Magnetization steps of spins 5/2 on a 2×3 grid

All 6 sites have spin s = 5/2. H = Σ J Sᵢ·Sⱼ over 7 bonds:
J = 1 on 1–2, 1–4, 2–3, 2–5, 3–6, 4–5, 5–6
Bound the lowest energy E(S) of each total spin. With M the total Sᶻ, which M are provably the ground state's in H − hM?

Bounds on E(S) are rounded outwards (lower ones down, upper ones up). Gaps, steps and percentages come from the printed numbers.

The polarized state has E(15) = 7×6.25 = 43.75. A magnon Σ uᵢS⁻ᵢ lowers this by ε if εuᵢ = Σⱼ J sⱼ(uᵢ − uⱼ). Here Σⱼ J sⱼ is 5 on {1,3,4,6} and 7.5 on {2,5}, which leads to ε(ε − 5/2)(ε − 5)(ε − 15/2)²(ε − 25/2) = 0. The largest ε is 12.5. With each spin split into 2s spins 1/2, magnons are bosons whose hard cores and SᶻSᶻ repulsion (J > 0) only raise the energy, so E(15 − k) ≥ 43.75 − 12.5k, and ε is the saturation field. A mode with this ε has u = 2 on {5}, 1 on {1,3}, −1 on {4,6} and −2 on {2}.

For S = 13, split H − 11.15M into solvable pieces, whose minima add up to a lower bound. S(A) sums the spins on the sites A, and a ⊗ b → c gives the sizes of two spins and of their sum. M′ is a piece's own M:
  0.85 S₁·S₄ − 4.25M′ is least at 5/2 ⊗ 5/2 → 4: 0.85×1.25 − 4.25×4 = −15.9375; likewise S₃·S₆
  0.7 S₂·S₅ − 2.9M′ is least at 5/2 ⊗ 5/2 → 4: 0.7×1.25 − 2.9×4 = −10.725
  0.85 S₂·S(1,3) − 5.55M′ is least at 5/2 ⊗ 5 → 13/2: 0.85×5 − 5.55×(13/2) = −31.825; likewise S₅·S(4,6)
  0.15 S(1,5)·S(2,4) − 1.35M′ is least at 5 ⊗ 5 → 8: 0.15×6 − 1.35×8 = −9.9; likewise S(2,6)·S(3,5)
Bonds in several pieces get their full J: 0.85 + 0.15 = 1 on 1–2, 1–4; 0.7 + 2×0.15 = 1 on 2–5 (and bonds equivalent by symmetry). The pieces' fields total 5.55 + 4.25 + 1.35 = 11.15 on 1, 3, 4, 6; 5.55 + 2.9 + 2×1.35 = 11.15 on 2, 5. The sum is −2×15.9375 − 10.725 − 2×31.825 − 2×9.9 = −126.05, so at M = S, E(S) ≥ −126.05 + 11.15S.

A moment bound minimizes ⟨H⟩ requiring only ⟨O†O⟩ ≥ 0 for spin polynomials O of a given degree (at degree 3, scalars and vectors on connected sites), and that S² acts as S(S+1) in the moments used. From degree 2 it also uses two facts about a sector's lowest state: ⟨[H, Sᵢ·Sⱼ×Sₖ]⟩ = 0, and ⟨[O, [H, O]]⟩ ≥ 0 for O = Σ c Sᵢ·Sⱼ. At S = 13 the sizes are 6 (<0.1 s), 45 (<0.1 s) and 150 (0.1 s) moments. Certified bounds on E(S), with the pieces retuned for each S:
S | multiplets | magnons ≥ | pieces ≥ | degree 1 ≥ | degree 2 ≥ | degree 3 ≥ | trial ≤
14 | 5 | 31.250 | 31.250 | 18.316 | 31.203 | 31.249 | 31.250
13 | 15 | 18.750 | 18.916 | 7.181 | 19.652 | 19.744 | 19.746
12 | 35 | 6.250 | 7.950 | −3.021 | 9.084 | 9.217 | 9.220
11 | 70 | −6.250 | −2.584 | −12.316 | −0.519 | −0.353 | −0.349
10 | 126 | −18.750 | −11.850 | −20.730 | −9.179 | −8.992 | −8.986
9 | 204 | −31.250 | −20.250 | −28.288 | −16.928 | −16.733 | −16.724
8 | 300 | −43.750 | −27.536 | −35.017 | −23.800 | −23.607 | −23.597
7 | 405 | −56.250 | −34.250 | −40.939 | −29.831 | −29.647 | −29.637
6 | 505 | −68.750 | −40.000 | −46.077 | −35.049 | −34.883 | −34.874
5 | 581 | −81.250 | −44.250 | −50.448 | −39.481 | −39.338 | −39.330
4 | 609 | −93.750 | −47.750 | −54.069 | −43.148 | −43.032 | −43.025
3 | 575 | −106.250 | −49.750 | −56.951 | −46.064 | −45.977 | −45.972
2 | 475 | −118.750 | −51.250 | −59.104 | −48.241 | −48.181 | −48.178
1 | 315 | −131.250 | −51.250 | −60.536 | −49.685 | −49.650 | −49.647
0 | 111 | −143.750 | −51.250 | −61.251 | −50.399 | −50.383 | −50.382

Relative to the spectrum's width, about 43.75 + 50.382 = 94.132, the worst gaps to the trial energies are 99.2% for magnons (at S = 0), 5.4% for pieces (at S = 6), 14% for degree 1 (at S = 14), 0.22% for degree 2 (at S = 9) and 0.011% for degree 3 (at S = 7).

M = S is lowest wherever its trial energy − hS is below the lower bound − hS′ of every other spin S′. That proves these steps below saturation:
  M = 0 between h = 0 and −49.65 + 50.382 = 0.732
  M = 1 between h = −49.647 + 50.383 = 0.736 and −48.181 + 49.647 = 1.466
  M = 2 between h = −48.178 + 49.65 = 1.472 and −45.977 + 48.178 = 2.201
  M = 3 between h = −45.972 + 48.181 = 2.209 and −43.032 + 45.972 = 2.94
  M = 4 between h = −43.025 + 45.977 = 2.952 and −39.338 + 43.025 = 3.687
  M = 5 between h = −39.33 + 43.032 = 3.702 and −34.883 + 39.33 = 4.447
  M = 6 between h = −34.874 + 39.338 = 4.464 and −29.647 + 34.874 = 5.227
  M = 7 between h = −29.637 + 34.883 = 5.246 and −23.607 + 29.637 = 6.03
  M = 8 between h = −23.597 + 29.647 = 6.05 and −16.733 + 23.597 = 6.864
  M = 9 between h = −16.724 + 23.607 = 6.883 and −8.992 + 16.724 = 7.732
  M = 10 between h = −8.986 + 16.733 = 7.747 and −0.353 + 8.986 = 8.633
  M = 11 between h = −0.349 + 8.992 = 8.643 and 9.217 + 0.349 = 9.566
  M = 12 between h = 9.22 + 0.353 = 9.573 and 19.744 − 9.22 = 10.524
  M = 13 between h = 19.746 − 9.217 = 10.529 and 31.25 − 19.746 = 11.504
  M = 14 between h = 31.25 − 19.744 = 11.506 and 43.75 − 31.25 = 12.5
The widest of these, at 14/15 of the full M, spans 8.0% of the saturation field. The graph is bipartite, so Lieb–Mattis gives S = 0 at h = 0 without any numerics.